BeB⁸⁺ at a bond length of 1: a short moment bootstrap, with its complete proof

An electron moves around two fixed nuclei on the z axis: A, of charge 5, at z = −0.5, and B, of charge 4, at z = 0.5. The boron nucleus is A, not B. The electron's distances are a from A and b from B. E is the ground-state energy. In atomic units, without the constant Coulomb energy between A and B,
  H = −∇²/2 + V, with V = −5/a − 4/b.
A large variational calculation gives a computed E, which guides the searches but is not used in the proofs. The task is to bound E from both sides without a basis set, by a proof that can be checked by hand.

Use the prolate spheroidal coordinates λ = a + b and μ = a − b, and let p = λ² − μ², so that λ ≥ 1, −1 ≤ μ ≤ 1 and V = 2μ/p − 18λ/p. The lowest state is unique and has no nodes, so it is a function of λ and μ. With Δ = ∇²,
  |∇λ|² = 4(λ² − 1)/p, |∇μ|² = 4(1 − μ²)/p, ∇λ·∇μ = 0, Δλ = 8λ/p, Δμ = −8μ/p.

Let ψ be the lowest state, ⟨X⟩ the mean of X with weight |ψ|², and g = ∇ ln ψ. For any function f, ⟨f(H − E)⟩ = 0, which after integrating by parts reads
  ⟨f|g|²/2 + f(V − E) − Δf/4⟩ = 0.
For any vector field Y, integrating by parts gives
  ⟨Y·g + div Y/2⟩ = 0,
where div(h∇v) = ∇h·∇v + hΔv. Here Y and ∇f must stay bounded near the charges, have no jumps, and grow at most like a power, so that no boundary term is left. The bootstrap keeps a few of these identities, forgets that they come from a wave function, and allows any probability distribution of the configuration and of g that satisfies them. The bound is the lowest energy of any allowed distribution. An identity that this distribution already satisfies can't improve it alone. One that it violates may not either, if other distributions tie with it. To prove a bound, add the identities with multipliers, so that f and Y become sums. Completing the square in g gives
  ⟨f(V − E) − Δf/4 + div Y/2 − |Y|²/(2f)⟩ ≤ 0, provided that f ≥ 0.
So if the function in these brackets is nowhere negative with E₀ in place of E, then (E − E₀)⟨f⟩ ≥ 0, and E ≥ E₀. “Proved” means that this was verified rigorously for all configurations by Bernstein subdivision. Proved bounds are rounded outwards, the window comes from the printed bounds, and its percentage is rounded up. Limits are for ε → 0⁺, and a vanishing probability can still add to a mean that is large there. The distributions are rounded, so they meet even the kept identities only to within about 3% of their terms.

Each round scans a list of 18 simple identities for single additions, taking each f with its matching Y. It also looks for groups, by adding all the identities up to some degree and, if they gain, dropping the least useful in turn. It sets aside additions that gain too little, are numerically doubtful, or would bring more than 6 new identities or 11 in all. Of the rest it keeps the one with the largest estimate of ln(old gap/new gap)/(n + 1), even if another has a better bound. Here n is the number of identities added, and the gap is to the computed E. Any other additions shown are picked afterwards, and only if their bounds are worse and don't nearly tie. The tests on the distributions also come afterwards, and play no part in the choice.

Start with (1) and (2):
  (1) f = 1: ⟨|g|²⟩/2 + 2⟨μ/p⟩ − 18⟨λ/p⟩ − E = 0.
  (2) Y = ∇λ: ⟨∇λ·g⟩ + 4⟨λ/p⟩ = 0.
With f = 1 and Y = 5∇λ, E ≥ −50 is proved.
The allowed distribution with the lowest energy is about this one (computed), which no wave function has:
  probability 1 at λ = 1/ε + 1, μ = 0 (far away, in the midplane), with g = −5∇λ
  probability 10ε at λ = 1, μ = ε − 1 (at A), with g = −5∇λ

Round 1. Some of the candidate identities, tested on this distribution with E = −50:
  (3) Y = λ∇μ: ⟨λ∇μ·g⟩ − 4⟨λμ/p⟩ = 0.
    Here the left side is 0 + 20.0 ≈ 20.0.
  (4) f = μ: ⟨μ|g|²⟩/2 + 2⟨μ/p⟩ − 18⟨λμ/p⟩ + 2⟨μ²/p⟩ − E⟨μ⟩ = 0.
    Here the left side is 0 − 10.0 + 90.0 + 10.0 + 0 ≈ 90.0.
  (5) Y = μ∇λ: ⟨μ∇λ·g⟩ + 4⟨λμ/p⟩ = 0.
    Here the left side is 0 − 20.0 ≈ −20.0.
  (6) Y = μ∇μ: ⟨μ∇μ·g⟩ + 2⟨1/p⟩ − 6⟨μ²/p⟩ = 0.
    Here the left side is 0 + 10.0 − 30.0 ≈ −20.0.
  (7) Y = ∇μ: ⟨∇μ·g⟩ − 4⟨μ/p⟩ = 0.
    Here the left side is 0 + 20.0 ≈ 20.0.
Adding identities to those kept so far would give (computed):
  (3): E ≥ −41
  (4) and (5): E ≥ −46
  (6): E ≥ −19
  (7): E ≥ −40
Keep (6). With f = 1 and Y = 2.8∇λ − 2.5μ∇μ, E ≥ −18.8 is proved.
The allowed distribution with the lowest energy is about this one (computed), which no wave function has:
  probability 1 at λ = 1.193, μ = −0.83 (0.18 from A), with g = −2.8∇λ − 2.08∇μ

Round 2. Some of the candidate identities, tested on this distribution with E = −18.8:
  (8) f = μ²: ⟨μ²|g|²⟩/2 − 2⟨1/p⟩ + 6⟨μ²/p⟩ − 18⟨λμ²/p⟩ + 2⟨μ³/p⟩ − E⟨μ²⟩ = 0.
    Here the left side is 8.8 − 2.7 + 5.6 − 20.1 − 1.6 + 13.0 ≈ 3.0.
  (9) Y = μ²∇λ: ⟨μ²∇λ·g⟩ + 4⟨λμ²/p⟩ = 0.
    Here the left side is −4.45 + 4.48 ≈ 0.03.
  (10) f = λ: ⟨λ|g|²⟩/2 − 2⟨λ/p⟩ − 18⟨λ²/p⟩ + 2⟨λμ/p⟩ − E⟨λ⟩ = 0.
    Here the left side is 15.2 − 3.2 − 34.9 − 2.7 + 22.4 ≈ −3.2.
  (11) Y = λ∇λ: ⟨λ∇λ·g⟩ + 6⟨λ²/p⟩ − 2⟨1/p⟩ = 0.
    Here the left side is −7.7 + 11.6 − 2.7 ≈ 1.2.
  (4) as above.
    Here the left side is −10.5 − 2.3 + 24.3 + 1.9 − 15.6 ≈ −2.2.
  (5) as above.
    Here the left side is 5.36 − 5.39 ≈ −0.03.
Adding identities to those kept so far would give (computed):
  (8) and (9): E ≥ −17.52
  (10) and (11): E ≥ −18.68
  (4) and (5): E ≥ −18.24
Keep (8) and (9). Leaving one of them out would give, for example (computed):
  (8) alone: E ≥ −18.46
  (9) alone: no gain (meaning under about 1% of what is left to gain)
With none left out, the optimum is near f = 1 + 0.712μ² and Y = (2.69 + 1.92μ²)∇λ − 3.29μ∇μ.
The search goes on, and adds identities in two more rounds. A short proof is then sought for each round in turn, from the last back, and this is the latest round that gives one. The best bound proved along the way, by Bernstein subdivision, is E ≥ −16.83, with f = 1 − 0.445μ + 0.03λ² + 0.27μ² and Y = (2.296 + 0.4λ − 1.2μ + 0.7μ²)∇λ + (0.9 + 0.22λ − 2.55μ)∇μ.

For a short proof, settle for E₀ = −17.6. Try larger and larger scales for the multipliers, rounding them to whole numbers one at a time and optimizing the rest again. The shortest proof found has f = 14 + 10μ² and Y = (38 + 27μ²)∇λ − 46μ∇μ. Then
  Δf = 80(1 − 3μ²)/p
  div Y = −8(23 − 38λ − 69μ² − 27λμ²)/p
  |Y|² = 4(38 + 27μ²)²(λ² − 1)/p + 8464μ²(1 − μ²)/p
  U = f(V − E₀) − Δf/4 + div Y/2 = 0.8(44p(7 + 5μ²) − 5(28 + 25λ − 7μ − 84μ² + 18λμ² − 5μ³))/p
No term of f is negative, so it remains to show that 2fU ≥ |Y|². Multiply by D = 5(λ² − μ²), which is positive:
  2DU = −1120 − 1000λ + 280μ + 2464λ² + 896μ² − 720λμ² + 200μ³ + 1760λ²μ² − 1760μ⁴
  D|Y|² = −28880 + 28880λ² + 1280μ² + 41040λ²μ² − 56900μ⁴ + 14580λ²μ⁴
  N = D(2fU − |Y|²) = 13200 − 14000λ + 3920μ + 5616λ² + 64μ² − 20080λμ² + 5600μ³ + 8240λ²μ² + 41220μ⁴ − 7200λμ⁴ + 2000μ⁵ + 3020λ²μ⁴ − 17600μ⁶
N/(Df²) is lowest near λ = 1.2, μ = −1, so try simple squares, including some that are small there, along with factors that can't be negative in any configuration, and choose among them by linear programming:
  N = 350(1 − μ²)(3 − 7μ²)² + (346 + 500μ² + 95μ⁴)(5 − 4λ)² + 10μ²(1 + μ)(27 + 521μ²)/9 + 20(4 + 2μ² + 85μ⁴)(λ − 1)² + 10(1 + μ)³(1176 + 1279μ²)/9 + 50μ²(1 − μ²)(4λ² + 9μ²) + 40/3 + 26μ²/9 + 25μ⁴/9
In the final forms, every term is a product of squares and of factors that are nonnegative in the allowed ranges, so N ≥ 0 everywhere, and E ≥ −17.6.

For an upper bound, try ψ = P exp(−S), with S = αλ and P a polynomial. With the parameters optimized (computed), a constant polynomial gives −13.640. Add up to three more terms, one at a time, for as long as each closes at least 5% of the gap to the computed E and leaves the working short.
For the first of them, 10 candidates are tried. The best, and a few of those that do clearly worse, would give:
  λμ²: −15.216
  μ⁴: −15.075
  λ²μ²: −15.132
  μ²: −15.246
  λ²: −13.641
Keep μ².
The other nine are tried for the next term, and are listed in the same way:
  λμ: −16.046
  μ: −16.175
  μ⁴: −15.311
  λ²: −15.246
  λ³: −15.247
Keep μ.
The other eight are tried for the next term, and are listed in the same way:
  μ³: −16.524
  λμ²: −16.175
  λ²: −16.175
Keep μ³.

Take S = 8λ/3 and P = 2 + 7μ² − 3μ − 5μ³. By the variational principle E ≤ ⟨WP² + |∇P|²/2⟩/⟨P²⟩, where ⟨X⟩ is now the mean of X with weight exp(−2S). Here
  W = V + ΔS/2 − |∇S|²/2 = 2(64 − 33λ + 9μ − 64λ²)/(9p)
  P² = 4 − 12μ + 37μ² − 62μ³ + 79μ⁴ − 70μ⁵ + 25μ⁶
  |∇P|²/2 = 2(9 − 84μ + 277μ² − 336μ³ − 61μ⁴ + 420μ⁵ − 225μ⁶)/p
The volume element is proportional to λ² − μ², with μ from −1 to 1 and λ from 1 to ∞. Every integrand is then a polynomial times exp(−kλ), and the integrals Aₙ of λⁿ exp(−kλ) obey Aₙ = A₀ + nAₙ₋₁/k.
With the exact means, ⟨P²⟩ ≈ 25.9067 and ⟨WP² + |∇P|²/2⟩ ≈ −427.956, which proves E ≤ −16.519.

Together, −17.6 ≤ E ≤ −16.519, a window of 1.081. The continuum starts at 0, so the state is bound, and the window is at most 6.6% of its binding energy.